Building the Kantorovich potential of six electrons on 12 sites of a face-centred cubic lattice

A finite lattice model has six electrons, at most one per site. With coordinates in units of 1/√2, the sites are A (1,2,0), B (3,2,0), C (4,0,1), D (1,1,1), E (3,1,1), F (0,2,1), G (2,2,1), H (4,2,1), J (2,1,2), K (1,2,2), L (3,2,2), M (1,1,3). The softened Coulomb pair energy 200/√(r² + 1) is rounded to w = 141, 115, 100, 89, 82, 71, 67, 60 at squared distances r² = 1, 2, 3, 4, 5, 7, 8, 10. The mean occupations are ρ = A 0.45, B 0.5, C 0.25, D 0.6, E 0.65, F 0.35, G 0.75, H 0.35, J 0.65, K 0.55, L 0.55, M 0.35. A plan is a mixture of configurations (lists of occupied sites) with these means, and V is the least mean repulsion of any plan. No quantum state with these occupations has less.

The pair energies are
    B   C   D   E   F   G   H   J   K   L   M
A 115  71 141 100 141 141  82 100 115  89  82
B     100 100 141  82 141 141 100  89 115  71
C          82 141  60  89 115 100  71 100  71
D             115 141 141  82 141 141 100 115
E                  82 141 141 141 100 141  89
F                     115  67 100 141  82 100
G                         115 141 141 141 100
H                             100  82 141  71
J                                 141 141 141
K                                     115 141
L                                         100

Given any potential u on the sites, call a configuration's repulsion minus its sum of u its net energy. If c is the lowest of the 924 net energies, averaging gives V ≥ c + Σ u_i ρ_i. Start from the Hartree potential Σ_{j≠i} w_ij ρ_j, rounded: u = A 615, B 614, C 535, D 657, E 659, F 590, G 695, H 599, J 676, K 652, L 648, M 576. The lowest is BCDFLM, with c = 1419 − 614 − 535 − 657 − 590 − 648 − 576 = −2201, so V ≥ −2201 + 3833.45 = 1632.45.

If every lowest configuration has at most k electrons in a set S, but ρ(S) > k, raising u on S by δ gains δ(ρ(S) − k), until a fuller configuration ties. Each step scans many sets for an S with a large gain. It lists the configurations that are lowest, then one that ties with them soonest and its present net energy.
1. S = BDEGJK has ρ = 3.7 but gets 2 from BCDFLM. ABCJKL has 3 there, at 1562 − 615 − 614 − 535 − 676 − 652 − 648 = −2178, so δ = 23. Now u = (615, 637, 535, 680, 682, 590, 718, 599, 699, 675, 648, 576), c = −2247, V ≥ 1671.55.
2. S = EGJL has ρ = 2.6 but gets at most 2 from ABCJKL, BCDFLM, BCFJKL. BCFGJL has 3 there, at 1607 − 637 − 535 − 590 − 718 − 699 − 648 = −2220, so δ = 27. Now u = (615, 637, 535, 680, 709, 590, 745, 599, 726, 675, 675, 576), c = −2301, V ≥ 1687.75.
3. S = ADG has ρ = 1.8 but gets at most 1 from ABCJKL, BCFGJL, BCFJKL, BEFJKL, EFGHJM. ACGHJK has 2 there, at 1604 − 615 − 535 − 745 − 599 − 726 − 675 = −2291, so δ = 10. Now u = (625, 637, 535, 690, 709, 590, 755, 599, 726, 675, 675, 576), c = −2311, V ≥ 1695.75.
4. S = ADFGKLM has ρ = 3.6 but gets 3 from ABCJKL, ACGHJK, BCFGJL, EFGHJM. DEFGHM has 4 there, at 1615 − 690 − 709 − 590 − 755 − 599 − 576 = −2304, so δ = 7. Now u = (632, 637, 535, 697, 709, 597, 762, 599, 726, 682, 682, 583), c = −2332, V ≥ 1699.95.
5. S = DEGJKL has ρ = 3.75 but gets 3 from ABCJKL, ACGHJK, BCFGJL, DEFGHM, EFGHJM. ADEGLM has 4 there, at 1736 − 632 − 697 − 709 − 762 − 682 − 583 = −2329, so δ = 3. Now u = (632, 637, 535, 700, 712, 597, 765, 599, 729, 685, 685, 583), c = −2341, V ≥ 1702.2.
6. S = DJKM has ρ = 2.15 but gets at most 2 from ABCJKL, ACGHJK, ADEGLM, AEGHJK, BCDGKL, BCFGJL, DEFGHM, EFGHJM. ADEHJK has 3 there, at 1722 − 632 − 700 − 712 − 599 − 729 − 685 = −2335, so δ = 6. Now u = (632, 637, 535, 706, 712, 597, 765, 599, 735, 691, 685, 589), c = −2353, V ≥ 1703.1.
7. S = ABDFGHJKLM has ρ = 5.1 but gets 5 from ABCJKL, ACGHJK, ADEGLM, ADEHJK, AEGHJK, BCDGKL, BCDJKL, DEFGHM, EFGHJM. BDFGJL has 6 there, at 1781 − 637 − 706 − 597 − 765 − 735 − 685 = −2344, so δ = 9. Now u = (641, 646, 535, 715, 712, 606, 774, 608, 744, 700, 694, 598), c = −2398, V ≥ 1704.
8. S = ABCDEFGJKM has ρ = 5.1 but gets 5 from ABCJKL, ACGHJK, ADEGLM, ADEHJK, AEGHJK, BCDGKL, BCDJKL, BDFGJL, DEFGHM, EFGHJM. BCDGJK has 6 there, at 1718 − 646 − 535 − 715 − 774 − 744 − 700 = −2396, so δ = 2. Now u = (643, 648, 537, 717, 714, 608, 776, 608, 746, 702, 694, 600), c = −2408, V ≥ 1704.2.
9. S = BE has ρ = 1.15 but gets at most 1 from ABCJKL, ACGHJK, ADEGLM, ADEHJK, AEGHJK, BCDGJK, BCDGKL, BCDJKL, BDFGJL, DEFGHM, EFGHJM. BDEFLM has 2 there, at 1574 − 648 − 717 − 714 − 608 − 694 − 600 = −2407, so δ = 1. Now u = (643, 649, 537, 717, 715, 608, 776, 608, 746, 702, 694, 600), c = −2409, V ≥ 1704.35.

No set is short now, yet the lowest configurations still can't be mixed into ρ. Maximizing over all potentials at once, a linear program, gives u = (643, 647, 536, 717, 714, 610, 776, 606, 746, 705, 694, 601), c = −2409 and V ≥ 1704.45. Its lowest configurations do yield a plan, which attains that bound:
probability | configuration | repulsion | sum of u
0.15 | ADEGLM | 1736 | 4145
0.15 | AEGHJK | 1781 | 4190
0.15 | BCDGKL | 1666 | 4075
0.1 | ADEHJK | 1722 | 4131
0.1 | BDFGJL | 1781 | 4190
0.1 | BEFGJM | 1685 | 4094
0.05 | ABCJKL | 1562 | 3971
0.05 | BCDJKL | 1636 | 4045
0.05 | BDEFLM | 1574 | 3983
0.05 | EFGHJK | 1748 | 4157
0.05 | EFGHJM | 1644 | 4053
Hence V = 0.15·1736 + 0.15·1781 + 0.15·1666 + 0.1·1722 + 0.1·1781 + 0.1·1685 + 0.05·1562 + 0.05·1636 + 0.05·1574 + 0.05·1748 + 0.05·1644 = 1704.45, which is 212.05 below the mean field, Σ_{i<j} w_ij ρ_i ρ_j ≈ 1916.5. Relative to that 212.05, the gap was 34% initially, 7.9% after step 2, 1.1% after step 5, 0.21% after step 7 and 0.047% after step 9.